Two-mode Dicke model of 20 qubits

N = 20 qubits with Pauli matrices X, Y, Z couple to two untruncated modes through q = a + a†, q′ = b + b† and y = ΣXᵢ/√N. In units of a's quantum,
H = a†a + 2.25b†b + 0.125ΣZᵢ + 0.5qy + 0.2q′y.
Enclose the ground energy E over all spin sectors, and ⟨q²⟩.

Bounds are rounded outwards (lower ones down, upper ones up), and product states' energies are rounded up. Gaps come from the printed numbers.

With |A|² = A†A, a†a = |a − a†|²/4 + q²/4 − 1/2, so the commuting coordinates x = (q, q′, y) have the potential xᵀKx/4, with K = [1, 0, 1; 0, 2.25, 0.4; 1, 0.4, 0]. The qubits' splitting is Δ = 0.25. If their total spin were an oscillator (Holstein–Primakoff), the squared frequencies would be the eigenvalues of diag(1, 2.25, 0.25)(K + diag(0, 0, 0.25)), so z³ − 6.125z² + 5.10140625z + 1.03921875 = 0 and z ≈ −0.169, 1.21, 5.08. A negative root means that ⟨X⟩ = 0 is unstable at large N, so there is no estimate. A product state with ⟨X⟩ = 0.972, and each mode in its best Gaussian state, gives E ≤ −5.64729. Ritz's method on 19866 permutation-symmetric states about it gives E ≤ −5.65500, a gain of C ≈ 0.00771.

From below, subtract |A|²/4 for one operator A on each mode and each qubit, as if the ground state were a Gaussian in x.
For a: A = (a − a†) + 0.9978q − 0.0002q′ + 0.9976y. Its commutator leaves (0.9978 − 1)/2 = −0.0011.
For b: A = 1.5(b − b†) − 0.0003q + 1.4999q′ + 0.2663y. Its commutator leaves (2.24985 − 2.25)/2 = −0.000075.
For a qubit: A = −icY + 1.035(X − y/√20) + (0.0654q + 0.0116q′ + 0.071y)/√20. Its own X has the weight 1.035 + (0.071 − 1.035)/20 = 0.9868, so c = 0.25/0.9868 ≈ 0.253344 makes the commutator supply 0.125Z. In the sum over the group, Σ(X − y/√N)² = N − y² and its cross terms cancel, so the group costs 20(c² + 1.035²)/4 ≤ 5.67705.
Let W's rows be the linear forms in x that end each A. What is left of K is
K + diag(0, 0, 1.035²) − WᵀW = [0.00011791, −0.00010911, 0.00003121; −0.00010911, 0.00016539, −0.00004745; 0.00003121, −0.00004745, 0.00006255].
That is positive semidefinite, with the nonzero pivots 1.2e-4, 6.4e-5, 4.9e-5, so E ≥ −0.0011 − 0.000075 − 5.67705 = −5.678225.

With more digits, and with parts of W left out:
restriction | lower bound | gap/C | time
no x in the modes' A (adiabatic) | −7.273 | 210 | 9 ms
W diagonal | −6.803 | 149 | 10 ms
no q or q′ in the qubits' A | −5.679 | 3.1 | 10 ms
no y in the modes' A | −6.165 | 66 | 9 ms
no restriction | −5.67768 | 2.9 | 9 ms

Re-optimized squares give H + 0.01q² ≥ −5.48744 and H − 0.01q² ≥ −5.88407. Subtracting E ≤ −5.655 and dividing shows 16.756 ≤ ⟨q²⟩ ≤ 22.907 in the ground state, where a's vacuum has 1.

With one thing changed, and C taken afresh in each row:
change | product state's ⟨X⟩ | its energy | oscillator estimate | E | gap/C
mode–qubit couplings × 0.25 | 0 | −2.5000000 | −2.5147158 | [−2.5146451, −2.5146383] | 4.6e-4
× 0.5 | 0.358 | −2.5059 | unstable | [−2.5965, −2.5917] | 0.056
× 0.75 | 0.91 | −3.531 | unstable | [−3.584, −3.549] | 1.9
× 1.5 | 0.995 | −12.1794 | unstable | [−12.1935, −12.1817] | 5.1
× 2 | 0.998 | −21.4946 | unstable | [−21.5030, −21.4959] | 5.5
each N × 4 | 0.972 | −22.5891 | unstable | [−22.6181, −22.5966] | 2.9
each N × 20 | 0.972 | −112.9459 | unstable | [−112.9747, −112.9535] | 2.8